Partition function of an Ising spin glass on a random cubic graph

Spins σ = ±1 on sites a to n have H = −ΣJσσ′ over 21 bonds.
J = 1: af, ag, aj, cd, df, gl, ik, kl
J = −1: bj, ch, en, im, km
J = 3: dm, hn, il
J = −3: be, bg, cn, eh, fj
Bound ln Z at kT = 4.

Bounds are rounded outwards (lower ones down, upper ones up), and the gaps between them come from the printed numbers.

As a trial state, keep only the tree ag, be, bg, bj, cn, dm, eh, fj, gl, hn, ik, il, km. Correlations multiply along it, with t₁ = tanh(1/4) = 0.2449 and t₃ = tanh(3/4) = 0.6351, so the other bonds' J⟨σσ⟩ are: af via gbj, −t₁²t₃²; aj via gb, t₁²t₃; cd via nhebglikm, −t₁³t₃⁷; ch via n, t₃²; df via mkilgbj, t₁⁴t₃⁴; en via h, t₃²; im via k, t₁²; kl via i, t₁t₃. Gibbs–Bogoliubov adds (t₁² + t₁t₃ + 2t₃² + t₁²t₃ − t₁²t₃² + t₁⁴t₃⁴ − t₁³t₃⁷)/T to 14 ln 2 + 5 ln cosh(1/4) + 8 ln cosh(3/4), so ln Z ≥ 12.183. Retuning the tree's correlations gives 12.263, with ik moving most, to 0.47.

If a random tree contains each bond with probability ρ, then H is the mean of tree models with couplings J/ρ, and convexity bounds ln Z from above. With the two trees
ag, aj, bg, cd, ch, df, dm, eh, en, fj, ik, il, im
af, be, bg, bj, cn, dm, eh, fj, gl, hn, il, kl, km
equally likely, ln Z ≤ 14 ln 2 + (13/2) ln cosh(1/2) + (3/2) ln cosh(3/2) + 5 ln cosh(3/4) ≤ 13.060. Weighting all spanning trees by Π|J| makes ρ = |J| times the effective resistance: it runs from about 0.34 on ch to about 0.90 on dm. The unrounded values give 13.009.

Any n sites can hold Σρ ≤ n − 1, and within that limit the best ρ evens out |J|/ρ. Taking the densest part each time, and then contracting it, gives the bonds among c, e, h, n, with Σ|J| = 11 for three tree bonds; then be, bg, with Σ|J| = 6 for two tree bonds; then fj, with Σ|J| = 3 for one tree bond; then il, with Σ|J| = 3 for one tree bond; then dm, with Σ|J| = 3 for one tree bond; then the rest, with Σ|J| = 11 for five tree bonds. So ln Z ≤ 14 ln 2 + 3 ln cosh(11/12) + 5 ln cosh(3/4) + 5 ln cosh(11/20) ≤ 12.832, whatever the signs.

Splitting Z by the relative signs of some spins merges them into one, which feels the sum of their fields. Each line bounds one branch's ln Z with its own best ρ, after any constant ΣJσσ′/T among the merged spins.
f = j: field 2a − b + d; −3/4 + 13 ln 2 + 3 ln cosh(11/12) + 4 ln cosh(3/4) + 5 ln cosh(11/20) ≤ 11.1305
f = −j: field b + d; 3/4 + 13 ln 2 + 3 ln cosh(11/12) + 4 ln cosh(3/4) + 4 ln cosh(1/2) + ln cosh(1/4) ≤ 12.4209
f = j = g: field 3a − 4b + d + l; −3/4 + 12 ln 2 + ln cosh(1) + 3 ln cosh(11/12) + 4 ln cosh(3/4) + 3 ln cosh(7/12) ≤ 10.634
f = j = −g: field a + 2b + d − l; −3/4 + 12 ln 2 + 3 ln cosh(11/12) + 3 ln cosh(3/4) + 4 ln cosh(9/16) + ln cosh(1/4) ≤ 10.092
f = −j = g: field a − 2b + d + l; 3/4 + 12 ln 2 + 3 ln cosh(11/12) + 3 ln cosh(3/4) + 4 ln cosh(9/16) + ln cosh(1/4) ≤ 11.592
f = −j = −g: field −a + 4b + d − l; 3/4 + 12 ln 2 + ln cosh(1) + 3 ln cosh(11/12) + 3 ln cosh(3/4) + 3 ln cosh(7/12) + ln cosh(1/4) ≤ 11.907
The table sums Z over these branches and those of further splits, giving each its own retuned tree for the lower bound. The spins are picked greedily for the upper bound, in an untimed search. Gaps are relative to ln Z − 14 ln 2, which by enumeration is 2.690.
spins merged | ln Z ≥ | ln Z ≤ | gap | time
fj | 12.282 | 12.664 | 14% | 0.1 s
fjg | 12.295 | 12.683 | 14% | 0.2 s
fjga | 12.287 | 12.683 | 15% | 0.4 s
fjgab | 12.297 | 12.684 | 14% | 0.8 s
fjgabh | 12.316 | 12.651 | 12% | 1 s
fjgabhc | 12.344 | 12.509 | 6.1% | 2 s
fjgabhce | 12.344 | 12.500 | 5.8% | 4 s

Of five rings of 3 bonds, afj is frustrated; of three rings of 4 bonds, none is frustrated. Enumeration gives the levels −33 (×2), −31 (×6), −29 (×14), −27 (×32), … and ln Z = 12.394. Bethe's choice ρ = 1 gives 12.172, which the bounds already show to be too low. At other temperatures, without branching, ln Z is bounded as follows.
T | tree ≥ | exact | reweighted ≤
16 | 9.85 | 9.87 | 9.92
8 | 10.34 | 10.39 | 10.54
2 | 18.57 | 18.76 | 20.04
1 | 34.10 | 34.15 | 37.77